Exact dimer ground states of the spin-(1, 1, 2, 2) orthogonal-dimer chain

Each cell n ∈ ℤ has spins aₙ, bₙ, cₙ and dₙ of lengths 1, 1, 2 and 2 (ħ = 1), in that order. With Tₙ = aₙ + bₙ and Uₙ = cₙ + dₙ,

H = D + λV, D = Σₙ [0.5 Tₙ² + 0.5 Uₙ²], V = Σₙ [dₙ·Tₙ₊₁ + cₙ·Tₙ].

Singlets on these dimers have energy 0. Bracket the range −λ₋ ≤ λ ≤ λ₊ in which no state is lower.

Bounds are rounded outwards (lower ones down, upper ones up), but values after ≈ are rounded to the nearest. Percentages come from the printed bounds.

If C is a spin, or a sum of spins, outside a dimer of total spin T, and has length at most ℓ, then −r T²/2 ≤ C·T ≤ ℓ T²/2, with r = 1 for ℓ = ½ and ℓ + 1 otherwise, the triplet being the worst case. H ≥ 0 as long as each dimer's term in D pays for its terms in λV.

For λ > 0, the terms of V, grouped by dimer, obey (dₙ₋₁ + cₙ)·Tₙ ≥ −5 Tₙ²/2, so λ₊ ≥ 1/5.

Any state with ⟨λV⟩ < 0 wins once |λ| > ⟨D⟩/|⟨V⟩|. Trial states that gained little or nothing are left out. As a product state that repeats every two cells, couple c₁ + a₂ (spin 3) with d₁ to total spin 1, pointing down, so that ⟨c₁·d₁⟩ = −16/3, ⟨d₁·a₂⟩ = −8/3, ⟨cᶻ₁⟩ = −4/3, ⟨aᶻ₂⟩ = −2/3 and ⟨dᶻ₁⟩ = 1; couple b₂ + d₂ (spin 3) with c₂ to total spin 1, pointing down, so that ⟨b₂·c₂⟩ = −8/3, ⟨c₂·d₂⟩ = −16/3, ⟨bᶻ₂⟩ = −2/3, ⟨dᶻ₂⟩ = −4/3 and ⟨cᶻ₂⟩ = 1; point a₁, b₁ up. Per cell this has ⟨D⟩ = 61/18 and ⟨V⟩ = −6, so λ₊ ≤ 61/108 ≈ 0.5648. The best state of a finite run, with singlets elsewhere, gives λ₊ ≤ 0.4058 on c₁…d₂ (total spin 1). Matrix-product states of bond dimension χ give λ₊ ≤ 1.5596/4.1818 ≤ 0.373 (χ = 4), 1.4715/4.1756 ≤ 0.3525 (χ = 8), 1.4253/4.1300 ≤ 0.3452 (χ = 16) and 1.4248/4.1407 ≤ 0.3441 (χ = 32). Sharing each term among its copies in a cluster, equally or optimally, gives these lower bounds on λ₊:

best cluster tried of each length | equal shares | optimized | short of 0.3441 by | time
c₁…c₂ | 0.265 | 0.265 | 23% | 0.07 s
c₁…d₂ | 0.324 | 0.324 | 5.8% | 0.7 s
a₁…c₂ | 0.222 | 0.324 | 5.8% | 3 s

So 0.324 ≤ λ₊ ≤ 0.3441. The lower bound comes from the row c₁…d₂, and the upper from the state with χ = 32, by separate certificates that are not printed.

For λ < 0, the terms of −V, grouped by dimer, obey −(dₙ₋₁ + cₙ)·Tₙ ≥ −4 Tₙ²/2, so λ₋ ≥ 1/4.

As a product state that repeats every two cells, point a₁, b₁, c₁, d₂ up and d₁, a₂, b₂, c₂ down. Per cell this has ⟨D⟩ = 5 and ⟨V⟩ = 8, so λ₋ ≤ 5/8 ≈ 0.6250. Finite runs give λ₋ ≤ 0.4662 on c₁…d₂ (total spin 1). Matrix-product states give λ₋ ≤ 1.5112/3.4848 ≤ 0.4337 (χ = 4), 1.3867/3.3526 ≤ 0.4137 (χ = 8), 1.3553/3.3172 ≤ 0.4086 (χ = 16) and 1.3520/3.3194 ≤ 0.4074 (χ = 32). Clusters give these lower bounds on λ₋:

best cluster tried of each length | equal shares | optimized | short of 0.4074 by | time
c₁…c₂ | 0.3499 | 0.3499 | 14% | 0.09 s
c₁…d₂ | 0.383 | 0.383 | 6.0% | 0.7 s
a₁…c₂ | 0.280 | 0.383 | 6.0% | 4 s

So 0.383 ≤ λ₋ ≤ 0.4074. The lower bound comes from the row c₁…d₂, and the upper from the state with χ = 32, by separate certificates that are not printed.